A lower bound worked in full for chlorine azide (ClNNN), (4e, 4o)

The model geometry is planar Cs, with these bond lengths in Å: N1–Cl 1.71; N1–N2 1.23; N2–N3 1.13. Angles: N1–N2–N3 180°, Cl–N1–N2 116°. H is the Coulomb Hamiltonian of 4 electrons in the 4 natural orbitals of a ¹A′ CASSCF/def2-SVP solution, with 17 inner orbitals (14 a′, 3 a″) kept full.

Orbitals (Cs labels; main atomic weights):
1 (a″): mixed π; N3 2p 61%, N2 2p 24%
2 (a′): in-plane π(N2–N3); N3 2p 46%, N2 2p 46%
3 (a′): in-plane π*(N2–N3); N3 2p 53%, N2 2p 40%
4 (a″): π*(N–N); N2 2p 41%, N3 2p 38%

With E_pq = Σ_σ a†_pσ a_qσ, and leaving out the constant energy of the nuclei and inner orbitals, H = Σ h_pq E_pq + ½ Σ (pq|rs)(E_pq E_rs − δ_qr E_ps). The integrals below, rounded to whole millihartrees (mEh), define this finite model, whose lower bounds say nothing about the continuum. Those not related to them by permutation symmetry are zero.
h₁₁ = −2025, h₂₂ = −2116, h₃₃ = −1749, h₄₄ = −1619, h₁₄ = 159, h₂₃ = 108
(11|11) = 528, (22|22) = 544, (33|33) = 604, (44|44) = 556, (11|22) = 486, (11|33) = 508, (11|44) = 523, (22|33) = 558, (22|44) = 497, (33|44) = 531
(12|12) = 19, (13|13) = 16, (14|14) = 165, (23|23) = 174, (24|24) = 15, (34|34) = 21
(11|14) = −82, (11|23) = −54, (12|13) = −7, (12|24) = −1, (12|34) = 18, (13|24) = 15, (13|34) = −6, (14|22) = −34, (14|23) = 135, (14|33) = −61, (14|44) = −41, (22|23) = −14, (23|33) = −40, (23|44) = −15

Enclose its lowest singlet energy E by a trial state and a certificate short enough to check.

Energy bounds are rounded outwards (lower ones down, upper ones up), and floors on eigenvalues and the certificate's constant are rounded down. Gaps come from the printed energies.

The determinant Φ with occupations |2200⟩ has E₀ = 2h₁₁ + 2h₂₂ + (11|11) + (22|22) + 4(11|22) − 2(12|12) = −5304. These orthogonal functions have its spin:
E₃₂E₄₁Φ, with squared norm 4 and coupling to Φ −2(13|24) + 4(14|23) = 510
E₃₂²Φ/2, with coupling to Φ (23|23) = 174, lies −2h₂₂ + 2h₃₃ − (22|22) + (33|33) − 4(11|22) + 4(11|33) + 2(12|12) − 2(13|13) = 888 above it
E₄₁²Φ/2, with coupling to Φ (14|14) = 165
E₃₁²E₄₂²Φ/4, with coupling to Φ 0
On Φ and these, H − E₀ has the lower triangle [0; 510, 4806; 174, 504, 888; 165, 504, 0, 892; 0, 510, 165, 174, 1810]. The coefficients 1, −0.08, −0.15, −0.14, 0.05 give E ≤ −5304 − 92.8588/1.0702 ≤ −5390.76. Full CI, which is numerically exact, gives E ≤ −5393.376, so the correlation energy E₀ − E is 89.376 mEh.

On 4 electrons, H is a sum over pairs of K = (h + h′)/3 + v, where h and h′ act on the pair's two electrons and v is their repulsion. A singlet has on average 3 singlet and 3 triplet pairs. Each costs at least K's lowest eigenvalue for its spin (the D condition). The normalized pair 11 has 2×(−2025)/3 + 528 = −822.0, and 12 has (−2025 − 2116)/3 + 486 ± 19. Here are K's blocks, as rounded lower triangles, each with a floor on its eigenvalues that was proved by exact elimination.
Singlet 11, 14, 22, 23, 33, 44: [−822.0; −41.0, −526.7; 19.0, −1.4, −866.7; −9.9, 33.0, 31.1, −556.3; 16.0, −8.5, 174.0, −5.7, −562.0; 165.0, 17.0, 15.0, 0, 21.0, −523.3] ≥ −949.7
Singlet 12, 13, 24, 34: [−875.3; −25.0, −734.0; 18.0, 153.0, −733.0; 150.0, −14.0, 21.0, −570.7] ≥ −943.4
Triplet 12, 13, 24, 34: [−913.3; −11.0, −766.0; −20.0, −117.0, −763.0; −120.0, 2.0, 21.0, −612.7] ≥ −958.5
Triplet 14, 23: [−856.7; 3.0, −904.3] ≥ −904.6
So E ≥ −3×949.7 − 3×958.5 = −5724.6, a gap of 371% of the correlation energy.

Holes give the Q condition. The full shell has the Fock elements F₁₁ = −2025 + 528 + 2×486 − 19 + 2×508 − 16 + 2×523 − 165 = 1337, F₂₂ = −2116 + 544 + 2×486 − 19 + 2×558 − 174 + 2×497 − 15 = 1302, F₃₃ = −1749 + 604 + 2×508 − 16 + 2×558 − 174 + 2×531 − 21 = 1838, F₄₄ = −1619 + 556 + 2×523 − 165 + 2×497 − 15 + 2×531 − 21 = 1838, F₁₄ = −147 and F₂₃ = −77, and the energy tr(h + F) = −1194. Its 4 holes have −F for h and the same repulsion, and form 3 singlet and 3 triplet pairs.
Singlet 11, 14, 22, 23, 33, 44: [−363.3; −46.7, −370.3; 19.0, −1.4, −324.0; −9.9, 33.0, 16.5, −314.7; 16.0, −8.5, 174.0, −20.3, −621.3; 165.0, 11.3, 15.0, 0, 21.0, −669.3] ≥ −746.1
Singlet 12, 13, 24, 34: [−374.7; −35.3, −534.3; 14.0, 153.0, −534.7; 150.0, −18.0, 10.7, −673.3] ≥ −736.3
Triplet 12, 13, 24, 34: [−412.7; −21.3, −566.3; −16.0, −117.0, −564.7; −120.0, 6.0, 10.7, −715.3] ≥ −757.3
Triplet 14, 23: [−700.3; 3.0, −662.7] ≥ −700.6
So E ≥ −1194 − 3×746.1 − 3×757.3 = −5704.2, a gap of 348%.

Subtracting squares first does better. Let γ_pq = ⟨E_pq⟩ and Γ_pq,rs = Σ_στ ⟨a†_pσ a†_qτ a_sτ a_rσ⟩ = Γ_qp,sr = Γ_rs,pq in a real state, so that ⟨H⟩ = Σ h_pq γ_pq + ½ Σ (pr|qs) Γ_pq,rs. ‖B‖² is ⟨B†B⟩ summed over any spin components, P†_pq = a†_p↑a†_q↓ + a†_q↑a†_p↓ (one term if p = q), and σ_pq = a†_p σ a_q with Pauli's matrices.
s₁ = ‖E₂₃ + 0.96E₁₄ + 0.31E₃₂ + 0.31E₄₁‖² = 0.0961γ₁₁ + 0.0961γ₂₂ + γ₃₃ + 0.9216γ₄₄ + 1.0177Γ₁₄,₄₁ + 1.0961Γ₂₃,₃₂ + 0.5952Γ₁₁,₄₄ + 1.2152Γ₁₂,₄₃ + 2.1122Γ₁₃,₄₂ + 0.62Γ₂₂,₃₃
s₂ = ‖σ₂₃ + 0.52σ₁₄ − 0.19σ₃₂ − 0.14σ₄₁‖² = 0.0588γ₁₁ + 0.1083γ₂₂ + 3γ₃₃ + 0.8112γ₄₄ − 0.58Γ₁₄,₁₄ − 0.29Γ₁₄,₄₁ − 2.0722Γ₂₃,₂₃ − 1.0361Γ₂₃,₃₂ + 0.4368Γ₁₁,₄₄ + 0.9552Γ₁₂,₃₄ + 0.4776Γ₁₂,₄₃ − 2.1864Γ₁₃,₂₄ − 1.0932Γ₁₃,₄₂ + 1.14Γ₂₂,₃₃
s₃ = ‖P†₂₃ − 0.86P†₁₁‖² = 2.7396 − 0.7396γ₁₁ − γ₂₂ − γ₃₃ + 0.3698Γ₁₁,₁₁ + Γ₂₃,₂₃ + Γ₂₃,₃₂ − 1.72Γ₁₁,₂₃
s₄ = ‖P†₁₁ − 0.48P†₁₄ + 0.13P†₄₄‖² = 1.4777 − 1.2304γ₁₁ − 0.2473γ₄₄ + 1.0848γ₁₄ + 0.5Γ₁₁,₁₁ + 0.2304Γ₁₄,₁₄ + 0.2304Γ₁₄,₄₁ + 0.00845Γ₄₄,₄₄ − 0.96Γ₁₁,₁₄ + 0.13Γ₁₁,₄₄ − 0.1248Γ₁₄,₄₄
s₅ = ‖E₂₁ + 0.96E₃₄ − 0.25E₄₃ + 0.17E₁₂‖² = γ₁₁ + 0.0289γ₂₂ + 0.0625γ₃₃ + 0.9216γ₄₄ + 1.0289Γ₁₂,₂₁ + 0.9841Γ₃₄,₄₃ + 0.34Γ₁₁,₂₂ + 1.835Γ₁₃,₂₄ − 0.1736Γ₁₄,₂₃ − 0.48Γ₃₃,₄₄
s₆ = ‖P†₂₂ + 0.54P†₂₃ + 0.11P†₃₃‖² = 1.5953 − 1.2916γ₂₂ − 0.3037γ₃₃ − 1.1988γ₂₃ + 0.5Γ₂₂,₂₂ + 0.2916Γ₂₃,₂₃ + 0.2916Γ₂₃,₃₂ + 0.00605Γ₃₃,₃₃ + 1.08Γ₂₂,₂₃ + 0.11Γ₂₂,₃₃ + 0.1188Γ₂₃,₃₃
s₇ = ‖E₂₄ + 0.88E₁₃‖² = 0.7744γ₃₃ + γ₄₄ + 0.7744Γ₁₃,₃₁ + Γ₂₄,₄₂ + 1.76Γ₁₄,₃₂
s₈ = ‖E₁₄ − 0.96E₂₃ + 0.03E₃₂ − 0.03E₄₁‖² = 0.0009γ₁₁ + 0.0009γ₂₂ + 0.9216γ₃₃ + γ₄₄ + 1.0009Γ₁₄,₄₁ + 0.9225Γ₂₃,₃₂ − 0.06Γ₁₁,₄₄ + 0.1176Γ₁₂,₄₃ − 1.9218Γ₁₃,₄₂ − 0.0576Γ₂₂,₃₃
s₉ = ‖P†₁₃ − 0.94P†₁₂ + 0.62P†₂₄‖² = 4.536 − 1.8836γ₁₁ − 1.268γ₂₂ − γ₃₃ − 0.3844γ₄₄ + 1.1656γ₁₄ + 1.88γ₂₃ + 0.8836Γ₁₂,₁₂ + 0.8836Γ₁₂,₂₁ + Γ₁₃,₁₃ + Γ₁₃,₃₁ + 0.3844Γ₂₄,₂₄ + 0.3844Γ₂₄,₄₂ − 1.88Γ₁₂,₁₃ − 1.1656Γ₁₂,₂₄ − 1.88Γ₁₂,₃₁ − 1.1656Γ₁₂,₄₂ + 1.24Γ₁₃,₂₄ + 1.24Γ₁₃,₄₂
s₁₀ = ‖E₁₃ − 0.88E₂₄‖² = γ₃₃ + 0.7744γ₄₄ + Γ₁₃,₃₁ + 0.7744Γ₂₄,₄₂ − 1.76Γ₁₄,₃₂

In ⟨H⟩ − 196s₁ − 24s₂ − 9.7s₃ − 96.1s₄ − 43s₅ − 58s₆ − 48.1s₇ − 46s₈ − 5s₉ − 1.5s₁₀, these coefficients change:
constant: −2.7396×9.7 − 1.4777×96.1 − 1.5953×58 − 4.536×5 ≥ −283.79
γ₁₁: −2025 − 0.0961×196 − 0.0588×24 + 0.7396×9.7 + 1.2304×96.1 − 43 − 0.0009×46 + 1.8836×5 ≈ −1953.45
γ₂₂: −2116 − 0.0961×196 − 0.1083×24 + 9.7 − 0.0289×43 + 1.2916×58 − 0.0009×46 + 1.268×5 ≈ −2047.77
γ₃₃: −1749 − 196 − 3×24 + 9.7 − 0.0625×43 + 0.3037×58 − 0.7744×48.1 − 0.9216×46 + 5 − 1.5 ≈ −2068.52
γ₄₄: −1619 − 0.9216×196 − 0.8112×24 + 0.2473×96.1 − 0.9216×43 − 48.1 − 46 + 0.3844×5 − 0.7744×1.5 ≈ −1928.31
γ₁₄: 318 − 1.0848×96.1 − 1.1656×5 ≈ 207.92
γ₂₃: 216 + 1.1988×58 − 1.88×5 ≈ 276.13
Γ₁₁,₁₁: 264 − 0.3698×9.7 − 0.5×96.1 ≈ 212.36
Γ₁₂,₁₂: 486 − 0.8836×5 ≈ 481.58
Γ₁₂,₂₁: 19 − 1.0289×43 − 0.8836×5 ≈ −29.66
Γ₁₃,₁₃: 508 − 5 = 503
Γ₁₃,₃₁: 16 − 0.7744×48.1 − 5 − 1.5 ≈ −27.75
Γ₁₄,₁₄: 523 + 0.58×24 − 0.2304×96.1 ≈ 514.78
Γ₁₄,₄₁: 165 − 1.0177×196 + 0.29×24 − 0.2304×96.1 − 1.0009×46 ≈ −95.69
Γ₂₂,₂₂: 272 − 0.5×58 = 243
Γ₂₃,₂₃: 558 + 2.0722×24 − 9.7 − 0.2916×58 = 581.12
Γ₂₃,₃₂: 174 − 1.0961×196 + 1.0361×24 − 9.7 − 0.2916×58 − 0.9225×46 ≈ −85.02
Γ₂₄,₂₄: 497 − 0.3844×5 ≈ 495.08
Γ₂₄,₄₂: 15 − 48.1 − 0.3844×5 − 0.7744×1.5 ≈ −36.18
Γ₃₃,₃₃: 302 − 0.00605×58 ≈ 301.65
Γ₃₄,₄₃: 21 − 0.9841×43 ≈ −21.32
Γ₄₄,₄₄: 278 − 0.00845×96.1 ≈ 277.19
Γ₁₁,₁₄: −164 + 0.96×96.1 ≈ −71.74
Γ₁₁,₂₂: 19 − 0.34×43 = 4.38
Γ₁₁,₂₃: −14 + 1.72×9.7 ≈ 2.68
Γ₁₁,₄₄: 165 − 0.5952×196 − 0.4368×24 − 0.13×96.1 + 0.06×46 ≈ 28.12
Γ₁₂,₁₃: −108 + 1.88×5 = −98.6
Γ₁₂,₂₄: −2 + 1.1656×5 ≈ 3.83
Γ₁₂,₃₁: −14 + 1.88×5 = −4.6
Γ₁₂,₃₄: 30 − 0.9552×24 ≈ 7.08
Γ₁₂,₄₂: −68 + 1.1656×5 ≈ −62.17
Γ₁₂,₄₃: 270 − 1.2152×196 − 0.4776×24 − 0.1176×46 ≈ 14.95
Γ₁₃,₂₄: 36 + 2.1864×24 − 1.835×43 − 1.24×5 ≈ 3.37
Γ₁₃,₄₂: 270 − 2.1122×196 + 1.0932×24 + 1.9218×46 − 1.24×5 ≈ −35.55
Γ₁₄,₂₃: 36 + 0.1736×43 ≈ 43.46
Γ₁₄,₃₂: 30 − 1.76×48.1 + 1.76×1.5 ≈ −52.02
Γ₁₄,₄₄: −82 + 0.1248×96.1 ≈ −70.01
Γ₂₂,₂₃: −28 − 1.08×58 = −90.64
Γ₂₂,₃₃: 174 − 0.62×196 − 1.14×24 − 0.11×58 + 0.0576×46 ≈ 21.39
Γ₂₃,₃₃: −80 − 0.1188×58 ≈ −86.89
Γ₃₃,₄₄: 21 + 0.48×43 = 41.64
Sharing each, unrounded, among its equal moments gives new integrals, and a new K.
Singlet 11, 14, 22, 23, 33, 44: [−877.58; −1.72, −874.83; 4.38, −1.41, −879.18; 1.90, −4.28, 0.99, −875.99; 16.00, −8.49, 21.39, 3.64, −775.71; 28.12, −0.49, 15.00, 0, 41.64, −731.16] ≥ −883.86
Singlet 12, 13, 24, 34: [−881.82; −5.58, −865.41; 5.48, −16.09, −866.46; 11.01, −32.35, 31.02, −822.59] ≥ −883.86
Triplet 12, 13, 24, 34: [−822.50; −0.98, −809.91; −1.65, 19.46, −794.10; −3.94, 20.35, 31.02, −779.96] ≥ −823.08
Triplet 14, 23: [−683.45; 47.74, −705.96] ≥ −743.76
So E ≥ −283.79 − 3×883.86 − 3×823.08 = −5404.61, a gap of 13%, and with the short trial state −5404.61 ≤ E ≤ −5390.76.

What each square buys, with the weights optimized afresh each time:
square | E ≥ with those up to it | E ≥ with all but it
s₁ | −5520.4 | −5656
s₂ | −5498.6 | −5413.0
s₃ | −5479.3 | −5410.9
s₄ | −5469.3 | −5463.2
s₅ | −5446.9 | −5456.8
s₆ | −5419.4 | −5445.5
s₇ | −5416.0 | −5413.1
s₈ | −5410.6 | −5411.5
s₉ | −5404.3 | −5410.6
s₁₀ | −5404.0 | −5404.3

A semidefinite program over all squares of aa, a†a† and a†a (DQG) certifies −5396.58 (a gap of 3.6%, in 0.06 s). Adding T1 and T2′, the sums of two squares of cubic operators whose three-electron terms cancel, gives −5394.238 (a gap of 0.96%, in 0.1 s).